The best shape of cluster for the extended Hubbard model on a two-dimensional net with 12-rings and three sites per cell at n = 1/2

Spin-½ electrons move on an infinite two-dimensional lattice with sites A, B and C in each cell. Each cell's bonds, with the far end's cell offset in brackets, are of two types:
  α: A–B, A–C
  β: B–B(0,1), C–C(1,1)
Coordination numbers are 2 for A, and 3 for B and C.

  H = Σ_bonds [−t T_ij + V n_i n_j] + Σ_sites U d_i,

with T_ij = Σ_σ (c†_iσ c_jσ + h.c.), n_i = n_i↑ + n_i↓ and d_i = n_i↑ n_i↓. Here t = 1, V = 2 and U = 6. There are n = 1/2 electrons per site, or 3/2 per cell, and e is the ground-state energy per site.

Which of these clusters of five sites gives the highest lower bound on e? Sites are named by position, so B10 is site B of cell (1,0).
  (a) A00 B00 B01 B02 B03
  (b) B00 A01 B01 B02 B03
  (c) A00 B00 B01 A02 B02
  (d) A00 B00 C00 B01 B02
  (e) A00 B00 A01 B01 B02
  (f) B00 A01 B01 C01 B02
  (g) A00 B00 C00 B01 C11
  (h) A00 B00 C00 A01 B01

Bounds are rounded outwards (lower ones down, upper ones up). Gaps come from the printed numbers.

Averaging a ground state over the lattice's symmetries keeps its energy and gives equivalent terms equal means. The equivalent sites are B ~ C. So if a cluster operator h has the same total coefficient, for each type of term, as one cell of H − μ Σ n_i, then 3e − 1.5μ = ⟨h⟩, which is at least the lowest level λ of h over all sectors of particle number and Sᶻ. Each bound has its own best μ, and a cluster's means refer to a mixture of the lowest states of h with the right density. A cell has two α bonds and two β bonds, so with the sites numbered as listed, equal weights are:
cluster | bonds | shape | weight of a bond (α, β) | of a site (A, B)
(a) | α 12, β 23 34 45 | path | 2, 2/3 | 1, 1/2
(b) | α 23, β 13 34 45 | tree | 2, 2/3 | 1, 1/2
(c) | α 12 45, β 23 35 | path | 1, 1 | 1/2, 2/3
(d) | α 12 13, β 24 45 | path | 1, 1 | 1, 1/2
(e) | α 12 34, β 24 45 | tree | 1, 1 | 1/2, 2/3
(f) | α 23 24, β 13 35 | tree | 1, 1 | 1, 1/2
(g) | α 12 13, β 24 35 | path | 1, 1 | 1, 1/2
(h) | α 12 13 45, β 25 | path | 2/3, 2 | 1/2, 2/3

Upper bounds come from trial states. Uncorrelated sites, filled at random so as to minimize just the on-site terms, have energy 2/3. A Hartree–Fock state in a doubled cell (local spins up to 0.43, a net spin of 0.03 per site, densities that differ by up to 0.61 on equivalent sites) gives e ≤ −0.3653. Separate strips holding 7/8 of the bonds, in matrix-product states of bond dimension 120, give e ≤ −0.3740. A gap is the distance from a lower bound to −0.3740, relative to the energy 2/3 + 0.3740 ≈ 1.0407 gained over the uncorrelated sites.

Each bound is at its best μ. N lists the particle numbers in one optimal mixture, with uncertified probabilities.
cluster | equal weights | optimized weights | gap | N | seconds
(a) | −0.9096 | −0.8175 | 43% | 2 (0.54), 3 (0.46) | 0.2
(b) | −0.8538 | −0.7177 | 33% | 2 (0.59), 3 (0.40), others (0.01) | 0.3
(c) | −0.7623 | −0.7612 | 37% | 2 (0.48), 3 (0.52) | 0.1
(d) | −0.7717 | −0.7264 | 34% | 2 (0.54), 3 (0.46) | 0.1
(e) | −0.7371 | −0.6697 | 28% | 2 (0.48), 3 (0.52) | 0.2
(f) | −0.7441 | −0.6445 | 26% | 2 (0.57), 3 (0.43) | 0.2
(g) | −0.7737 | −0.7508 | 36% | 2 (0.49), 3 (0.51) | 0.1
(h) | −0.8447 | −0.7599 | 37% | 2 (0.52), 3 (0.48) | 0.2

Cluster (f) is best after optimization, while with equal weights (e) is best. Reweighting helps (b) most, by 0.1361.

The weights of (a), at μ = 1.04, round to
  h = −2 T_12 − 1.37 T_23 − 0.47 T_34 − 0.16 T_45 + 6 d_1 + 8.37 d_2 + 2.69 d_3 + 0.69 d_4 + 0.25 d_5 + 4 n_1 n_2 + 3.63 n_2 n_3 − 0.03 n_3 n_4 + 0.4 n_4 n_5 − 1.04 n_1 − 1.45 n_2 − 0.58 n_3 + 0.07 n_4 − 0.12 n_5.
With 0, 1, 2, … electrons the lowest levels are about 0.00, −3.63, −4.013, −4.012, −3.82, −2.89, −1.35, 1.37, 6.01, 21.03, 43.76. The proved minimum gives e ≥ [−4.0129 + 1.04 × 1.5]/3 ≥ −0.8177. A separate certificate, not shown, has less rounded coefficients, and its own minimum over all particle numbers gives −0.8175.

The weights of (e), at μ = 1.62, round to
  h = −0.95 T_12 − 1.05 T_34 − 1.26 T_24 − 0.74 T_45 + 1.83 d_1 + 4.17 d_3 + 2.61 d_2 + 9.21 d_4 + 0.18 d_5 + 0.24 n_1 n_2 + 3.76 n_3 n_4 + 2.3 n_2 n_4 + 1.7 n_4 n_5 + 0.12 n_1 − 1.74 n_3 − 0.2 n_2 − 2.49 n_4 − 0.55 n_5.
The levels are about 0.00, −3.71, −4.442, −4.436, −4.421, −4.35, −2.18, 0.60, 4.23, 17.82, 40.28. The proved minimum gives e ≥ [−4.4425 + 1.62 × 1.5]/3 ≥ −0.6709. A separate certificate with less rounded coefficients gives −0.6697.

For (f), at μ = 1.54, h is the sum over rows of the coefficient times the average of the operators.
operators | equal share | mean at equal shares (uncertified) | optimized coefficient, rounded
T_ij on α bonds, total −2:
  T_23 | 1/2 | 0.55 | −1.28
  T_24 | 1/2 | 0.92 | −0.72
d_i on B and C, total 12:
  d_1, d_5 | 1/2 | 0.01 | 2.18
  d_3 | 1/4 | 0.04 | 9.27
  d_4 | 1/4 | 0.002 | 0.55
n_i n_j on α bonds, total 4:
  n_2 n_3 | 1/2 | 0.13 | 3.57
  n_2 n_4 | 1/2 | 0.03 | 0.43
n_i on B and C, total −3.08:
  n_1, n_5 | 1/2 | 0.56 | −1.1
  n_3 | 1/4 | 0.43 | −1.96
  n_4 | 1/4 | 0.49 | −0.02
The terms that leave no choice add −2(T_13 + T_35)/2 + 6 d_2 + 4(n_1 n_3 + n_3 n_5)/2 − 1.54 n_2.
The levels are about 0.00, −3.52, −4.246, −4.240, −4.06, −3.46, −2.64, −1.09, 4.11, 18.04, 40.76. The proved minimum gives e ≥ [−4.2462 + 1.54 × 1.5]/3 = −0.6454. A separate certificate with less rounded coefficients gives −0.6445. Equal weights let ⟨T_24⟩ exceed ⟨T_23⟩ by 0.37, and the optimum brings both to about 0.83.

The gap 0.2705 of (f) splits among the terms of H by the difference of their uncertified means:
term | coefficient per site | mean in the bound | in the best trial state | part of the gap
T_ij on α bonds | −2/3 | 0.82812 | 0.79212 | 0.024
T_ij on β bonds | −2/3 | 0.80443 | 0.40674 | 0.265
d_i on A | 2 | 0.01542 | 0.02040 | 0.010
d_i on B and C | 4 | 0.02219 | 0.01053 | −0.047
n_i n_j on α bonds | 4/3 | 0.13275 | 0.14138 | 0.012
n_i n_j on β bonds | 4/3 | 0.11047 | 0.11535 | 0.007

Two shapes can share H, each adding its own λ. Pairing (f) with (e) gives −0.6440, and pairing it with (a), (b), (c), (d), (g) or (h) gains nothing at this precision.

Result: −0.6440 ≤ e ≤ −0.3740, a gap of 26%. The lower bound comes from pairing (f) with (e), by a separate certificate that is not shown.

With U and V set to zero, the optimized bounds become (a) −1.2894, (b) −1.2690, (c) −1.2872, (d) −1.2722, (e) −1.2590, (f) −1.2443, (g) −1.2899 and (h) −1.3174, so the lead is unchanged.